Blume–Capel model on the simple cubic lattice, with J₁, J₂ and D

The infinite simple cubic lattice consists of the integer points (x, y, z), with metric R² = x² + y² + z². Each site has a spin S = 0 or ±1, and H = Σ J SᵢSⱼ + Σ D Sᵢ², counting each pair once, with couplings labelled by symmetry class.

class | R² | example | pairs per site
1 | 1 | (0,0,0) to (1,0,0) | 3
2 | 2 | (0,0,0) to (1,1,0) | 6

Bound the ground-state energy per site, E₀, for (J₁, J₂, D) = (−2, 1, 1), (3, 1, 1) and (3, 1, 7).

With spatial averages Q = ⟨S²⟩ and C = ⟨SᵢSⱼ⟩, the energy per site is E = 3J₁C₁ + 6J₂C₂ + DQ. An inequality that holds in every state of a small cluster can be averaged over all the cluster's symmetry images. That makes it a linear constraint on these moments in any configuration, periodic or not. Below, a, b, c, … are the values on a cluster's sites, in order, and brackets give the classes of their pairs. Each step adds a constraint that the last optimum violates, and minimizes E again. The steps were picked from a wider search, with the final certificate known.

For (−2, 1, 1), E = Q − 6C₁ + 6C₂. Term by term, E ≥ −12 at the moments (Q, C₁, C₂) = (0, 1, −1).
On the pair a (0,0,0), b (1,0,0) [in class 1], the integer N = a−b has ⟨N⟩ = 0 and ⟨N²⟩ = 2Q − 2C₁, so N(N−1) ≥ 0 gives L₁ = Q − C₁ ≥ 0. It was −1 at the last optimum; now linear programming gives E ≥ −11 at (1, 1, −1).
On the right triangle a (0,0,0), b (1,0,0), c (0,1,0) [ab, ac in class 1; bc in 2], (2a−b−c)(2a−b−c−1) ≥ 0 gives L₂ = 3Q − 4C₁ + C₂ ≥ 0. It was −2; now E ≥ −8 at (1, 1/2, −1).
On (1,0,0), (0,1,0), (0,0,1) [all pairs in class 2], ab + ac + bc ≥ −1 in all 3³ states, so L₃ = 1 + 3C₂ ≥ 0. It was −2; now E ≥ −5 at (1, 2/3, −1/3).
On the sites of L₂, −ab − ac + bc ≥ −1 in all 3³ states, so L₄ = 1 − 2C₁ + C₂ ≥ 0. It was −2/3; now E ≥ −31/9 at (5/9, 1/3, −1/3).
On the sites of L₃, a² + b² + c² + 2ab + 2ac + 2bc ≥ 0 in all 3³ states, so L₅ = Q + 2C₂ ≥ 0. It was −1/9; now E ≥ −10/3 at (2/3, 1/3, −1/3).
On the square a (0,0,0), b (1,0,0), c (0,1,0), d (1,1,0) [ab, ac, bd, cd in 1; ad, bc in 2], N = a−b−c+d has ⟨N⟩ = 0 and ⟨N²⟩ = 4Q − 8C₁ + 4C₂, so N(N−1) ≥ 0 gives L₆ = Q − 2C₁ + C₂ ≥ 0. It was −1/3; now E ≥ −3 at (1, 1/3, −1/3).
The certificate is E + 3 = L₃ + 3L₆ + 2(1 − Q), in which no term is negative. From above, a search of periodic cells suggests S = −1 where z ≡ 0 mod 2; otherwise S = +1 (2-site cell). Per cell SᵢSⱼ sums to 2 over 6 and −4 over 12 pairs, which matches the optimum, so E₀ = −3.
Relative to the ordering energy (a uniformly random configuration’s energy minus this one’s), 2/3 + 3 = 11/3, the gap went 245%, 218%, 136%, 55%, 12%, 9.1%, 0, and dropping one constraint reopens it to 14% (L₃) or 9.1% (L₆). For general couplings the multipliers are (J₁ + 4J₂)/2 on L₃, −3J₁/2 on L₆ and (−3J₁ − 2D)/2 on (1 − Q). Varying D alone, the proof holds for D ≤ 3.

For (3, 1, 1), E = Q + 9C₁ + 6C₂. With L₁ to L₆, E ≥ −31/3 at (2/3, −1, −1/3).
On the sites of L₁, a² + b² + 2ab ≥ 0 in all 3² states, so L₇ = Q + C₁ ≥ 0. It was −1/3; now E ≥ −10 at (1, −1, −1/3).
On the sites of L₂, ab + ac + bc ≥ −1 in all 3³ states, so L₈ = 1 + 2C₁ + C₂ ≥ 0. It was −4/3; now E ≥ −22/5 at (2/5, −2/5, −1/5).
On the sites of L₂, 2a² + b² + c² + 3ab + 3ac + 2bc ≥ 0 in all 3³ states, so L₉ = 2Q + 3C₁ + C₂ ≥ 0. It was −3/5; now E ≥ −13/3 at (2/3, −1/3, −1/3).
On the square a (0,0,0), b (1,0,0), c (0,1,0), d (1,1,0), add these lines, whose means follow the arrows:
  a² + b² + c² + d² → 4Q
  2(ab + ac + bd + cd) → 8C₁
  2(ad + bc) → 4C₂
Over 3⁴ states the least sum is 0, so L₁₀ = Q + 2C₁ + C₂ ≥ 0. It was −1/3; now E ≥ −4 at (1, −1/3, −1/3).
The certificate is E + 4 = (1/2)L₃ + (9/2)L₁₀ + (7/2)(1 − Q). Take S = −1 where y + z ≡ 0 mod 2; otherwise S = +1 (2-site cell). Per cell SᵢSⱼ sums to −2 over 6 and −4 over 12 pairs, which matches the optimum, so E₀ = −4.
Relative to the ordering energy, 2/3 + 4 = 14/3, the gap went 136%, 129%, 8.6%, 7.1%, 0, and dropping one constraint reopens it to 5.4% (L₃) or 7.1% (L₁₀). As C₁ = −1/3 − (1/6)L₃ + (1/2)L₁₀ + (1/2)(1 − Q), any configuration within ε of E₀ has −1/3 − (1/3)ε ≤ C₁ ≤ −1/3 + (1/7)ε.

For (3, 1, 7), E = 7Q + 9C₁ + 6C₂. With L₁ to L₁₀, E ≥ 0 at (0, 0, 0).
The certificate is E = (3/4)L₅ + (9/2)L₁₀ + (7/4)Q. Take S = 0 everywhere. Per cell SᵢSⱼ sums to 0 over 3 and 0 over 6 pairs, which matches the optimum, so E₀ = 0.
Relative to the ordering energy, 14/3, dropping one constraint reopens the gap to 7.1% (L₁₀). Dropping just L₅ costs nothing. For general couplings the multipliers are (12J₂ − 3J₁)/4 on L₅, 3J₁/2 on L₁₀ and (4D − 3J₁ − 12J₂)/4 on Q. Varying D alone, the proof holds for D ≥ 21/4.

The searches whose results were kept took 0.6 s.